SU(3) fermions at fillings 1/2, 9/10 and 7/3 of the lowest Landau level, with dipolar repulsion

Fermions with three degenerate flavours on the infinite plane are confined to the lowest Landau level, with ν particles per flux quantum. Lengths are in magnetic lengths. Parallel dipoles stand side by side in a frozen Gaussian transverse state with oscillator length 0.4. The net contact term is tuned to zero, and the rest falls as 1/r³. The pair potential is v(r) = (4/√π) ∫₀^∞ s² exp(−s²r²) ds/(1 + 0.32s²)^(3/2). We bound ε, the least interaction energy per particle less the uniform mean field, over all flavour states, in this projected model.

Bounds are rounded outwards: lower ones and their terms down, and upper ones (the trial states' energies) up. Gaps and percentages come from the printed numbers.

The guiding centres Rⱼ have a structure factor s = ⟨|Σⱼ exp(ik·Rⱼ)|²⟩/N ≥ 0, averaged over angles and without the mean density's peak. Write x = k² and [f] = ∫s f exp(−x/2) dx. A particle has on average aₘ = 2ν − 2(−1)ᵐ + [Lₘ] ≥ 0 partners of relative angular momentum m, with Laguerre's Lₘ(x). Swapping a pair's flavours gives −(−1)ᵐ, so the SU(3) generators' structure factor, also nonnegative, has moments [Lₘ]′ = 16/3 − (4/3)aₘ for even m and −16/3 + (2/3)aₘ for odd m. Pairs of holes can't be negative in number either, so aₘ ≥ 16 − 24/ν for odd m and 8 − 12/ν for even m. With U = v̂/(4π), ε = ε₀ + [U]/2, where ε₀ = −½∫U exp(−x/2) dx = −0.58660, rounded down. Since s ≥ 0, any W ≤ U has [W] ≤ [U], and any Y ≥ 0 has [Y] ≥ 0. A certificate is a W whose moment the constraints bound from below. Interval arithmetic proves each inequality for all x > 0.

ν = 1/2.
W = 0.53L₀ + 0.04L₁ = 0.57 − 0.04x ≤ U

x | 0.5 | 1 | 2 | 4 | 7 | 10 | 15
U | 0.7113 | 0.6241 | 0.5230 | 0.4139 | 0.3259 | 0.2728 | 0.2172
W | 0.5500 | 0.5300 | 0.4900 | 0.4100 | 0.2900 | 0.1700 | −0.0300

So [W] = 0.98 − 1.14ν + 0.53a₀ + 0.04a₁, and ε ≥ −0.5866 + 0.2050 = −0.3816.

ν = 9/10.
W = 0.32L₀ + 0.0013L₃ = 0.3213 − 0.0039x + 0.0039x²/2 − 0.0013x³/6 ≤ U

x | 0.5 | 1 | 2 | 4 | 8.5 | 15
U | 0.7113 | 0.6241 | 0.5230 | 0.4139 | 0.2966 | 0.2172
W | 0.3198 | 0.3191 | 0.3196 | 0.3230 | 0.2960 | −0.0297

So [W] = 0.6374 − 0.6426ν + 0.32a₀ + 0.0013a₃, and ε ≥ −0.58660 + 0.02953 = −0.55707.

ν = 7/3.
W = 0.479L₀ + 0.026L₁ = 0.505 − 0.026x ≤ U

x | 0.5 | 1 | 2 | 4 | 6 | 10 | 15
U | 0.7113 | 0.6241 | 0.5230 | 0.4139 | 0.3498 | 0.2728 | 0.2172
W | 0.4920 | 0.4790 | 0.4530 | 0.4010 | 0.3490 | 0.2450 | 0.1150

So [W] ≥ 0.06647 + 0.479(a₀ − 20/7) + 0.026(a₁ − 40/7), and ε ≥ −0.58660 + 0.03323 = −0.55337.

Upper bounds come from Hartree–Fock states with full flavours and one partly filled. Uniform occupation f of a flavour gives its particles fε₀. One crystal with nearly the same aₘ as another is left out.

State | ν = 1/2 | ν = 9/10 | ν = 7/3
uniform occupation | −0.293 | −0.5279 | −0.5307
stripes | −0.331 (period 3.8) | −0.5308 (period 5.4) | −0.5371 (period 3.9)
triangular Wigner crystal | −0.335 | −0.5314 (of holes) | −0.5389
triangular crystal of 2-particle bubbles | −0.327 | – | −0.5347

Optimized lower bounds follow, first from the pair constraints up to a given m, and last with one group of them left out.

Constraints | ν = 1/2 | ν = 9/10 | ν = 7/3 | Time
s ≥ 0 alone | −0.587 | −0.5866 | −0.5866 | –
m ≤ 1 | −0.380 | −0.5685 | −0.5533 | 0.03 s
m ≤ 3 | −0.380 | −0.5571 | −0.5533 | 0.04 s
m ≤ 5 | −0.380 | −0.5568 | −0.5532 | 0.06 s
m ≤ 7 | −0.380 | −0.5567 | −0.5531 | 0.08 s
m ≤ 11 | −0.380 | −0.5566 | −0.5531 | 0.1 s
m ≤ 15 | −0.380 | −0.5566 | −0.5531 | 0.2 s
m ≤ 19 | −0.380 | −0.5566 | −0.5531 | 0.3 s
m ≤ 19 without aₘ ≥ 0 | −0.587 | −0.5866 | −0.5531 | –
m ≤ 19 without the flavour channel | −0.380 | −0.5567 | −0.5531 | –
m ≤ 19 without hole pairs | – | – | −0.5866 | –

With gaps relative to the best trial energy:
At ν = 1/2, −0.380 ≤ ε ≤ −0.335 (13%); at maximal polarization, the pair constraints of the one partly filled flavour give ε ≥ −0.375.
At ν = 9/10, −0.5566 ≤ ε ≤ −0.5314 (4.7%); at maximal polarization, the pair constraints of the one partly filled flavour give ε ≥ −0.5315.
At ν = 7/3, −0.5531 ≤ ε ≤ −0.5389 (2.6%); at maximal polarization, the pair constraints of the one partly filled flavour give ε ≥ −0.5415.

The first amplitudes at the relaxations' optima are uncertified, and 0 means under 0.0005.

m | 0 | 1 | 2 | 3 | 4 | 5 | 6 | 7
pseudopotential Vₘ | 0.674 | 0.117 | 0.0459 | 0.0251 | 0.0162 | 0.0115 | 0.00875 | 0.00692
ν = 1/2: aₘ with pair constraints | 0 | 0 | 0.19 | 4.71 | 1.03 | 0 | 0 | 0
in the best trial state | 0 | 1.17 | 0 | 2.58 | 0 | 1.99 | 0 | 1.50
ν = 9/10: aₘ with pair constraints | 0 | 2.34 | 3.65 | 0 | 0 | 2.90 | 5.18 | 1.20
in the best trial state | 0 | 3.56 | 0 | 3.56 | 0 | 3.56 | 0 | 3.56
ν = 7/3: aₘ with pair constraints | 2.86 | 5.71 | 4.17 | 6.05 | 2.86 | 5.71 | 2.86 | 6.67